Two equal rooms joined by two doors

The hard box 0 < x < 16, 0 < y < 9 has a thin hard wall at x = 8, open for 0 < y < 2 and 4 < y < 9. Bound the lowest levels of the continuum −∇².

Bounds, including those on the lowest level's shift, are rounded outwards (lower ones down, upper ones up). Gaps and the shift come from the printed numbers.

Without the wall, the first levels are 337π²/20736 = 0.1604 and 145π²/5184 = 0.27606. With the doors shut, the first is 145π²/5184 = 0.27606. At energy E, the mode sin qy with q = mπ/9 has κ = √(q² − E), and with unit value at the wall and zero at both ends, its slope drops there by D = 2κ coth 8κ.

Weinstein's method lowers the levels by relaxing ψ = 0 on the wall to the single condition ∫gψ dy = 0. Take g = 4 on (2, 2.25), 3 on (2.25, 3.75) and 12 on (3.75, 4), so that G = ∫g sin qy dy = [4 cos(2q) − cos(9q/4) + 9 cos(15q/4) − 12 cos(4q)]/q. At E = 0.224:

m | κ | D | G | G²/D ≤
1 | 0.319614i | −0.9658 | 7.456 | −57.56
2 | 0.5132 | 1.027 | 5.983 | 34.86
3 | 0.9341 | 1.868 | −1.582 | 1.34
4 | 1.3136 | 2.627 | −5.337 | 10.85
5 | 1.680 | 3.360 | −2.034 | 1.24
6 | 2.040 | 4.080 | 1.910 | 0.90
7 | 2.397 | 4.794 | 1.052 | 0.24
8 | 2.752 | 5.504 | −1.618 | 0.48
9 | 3.1057 | 6.211 | −0.746 | 0.09
10 | 3.4584 | 6.917 | 2.514 | 0.92

The later terms add at most 6.15, for a total of at most −0.49. A negative total means that the constraint removes the one level below E, so λ₁ ≥ 0.224. From above, let ψ solve −∇²ψ = Eψ in each room. Across the doors it is piecewise linear, with 0 at the ends and 1 at 1, 1 at 1.5, 4 at 4.5 and 6 at 6.5. Its transform is F = [sin(q) + 2 sin(3q/2) − 2 sin(2q) − 8 sin(4q) + 7 sin(9q/2) + 17/5 sin(13q/2)]/q². At E = 0.229:

m | κ | D | F | F²D ≤
1 | 0.32734i | −1.136 | 14.629 | −243.1
2 | 0.5083 | 1.0172 | −11.6525 | 138.2
3 | 0.9315 | 1.863 | 2.519 | 11.9
4 | 1.3117 | 2.623 | 4.277 | 48.0
5 | 1.6784 | 3.357 | 0.437 | 0.7
6 | 2.039 | 4.078 | −0.316 | 0.5
7 | 2.396 | 4.792 | −0.543 | 1.5
8 | 2.751 | 5.502 | 0.717 | 2.9
9 | 3.105 | 6.210 | 0.851 | 4.5
10 | 3.4577 | 6.915 | −1.102 | 8.4

The later terms add at most 20.9, for a total of at most −5.6. This has the sign of ∫|∇ψ|² − Eψ², so λ₁ ≤ 0.229. With several functions of each kind the sums become matrices, whose negative eigenvalues count the levels. The first row below starts afresh, with a constant g on each piece of wall and a single hat function in each door, and later rows subdivide these, most finely near the wall's tips. Levels that the first row already fixes to within 0.05% are left out.

functions g, ψ | λ₁ | λ₃ | λ₅ | λ₁'s gap/shift | time
1, 2 | 0.219 to 0.239 | 0.495 to 0.523 | 0.642 to 0.663 | 39% | 0.2 s
6, 6 | 0.2244 to 0.2275 | 0.5063 to 0.5125 | 0.6453 to 0.6490 | 6.1% | 0.2 s
10, 13 | 0.22509 to 0.22570 | 0.5069 to 0.5081 | 0.6461 to 0.6470 | 1.2% | 0.2 s
20, 28 | 0.225301 to 0.225368 | 0.5072 to 0.5074 | 0.6464 to 0.6466 | 0.13% | 0.4 s

The shift of λ₁ from the shut room is 0.05069 to 0.05076, and the table divides by the first. This shift is also the splitting from the lowest odd state, since that ignores the doors.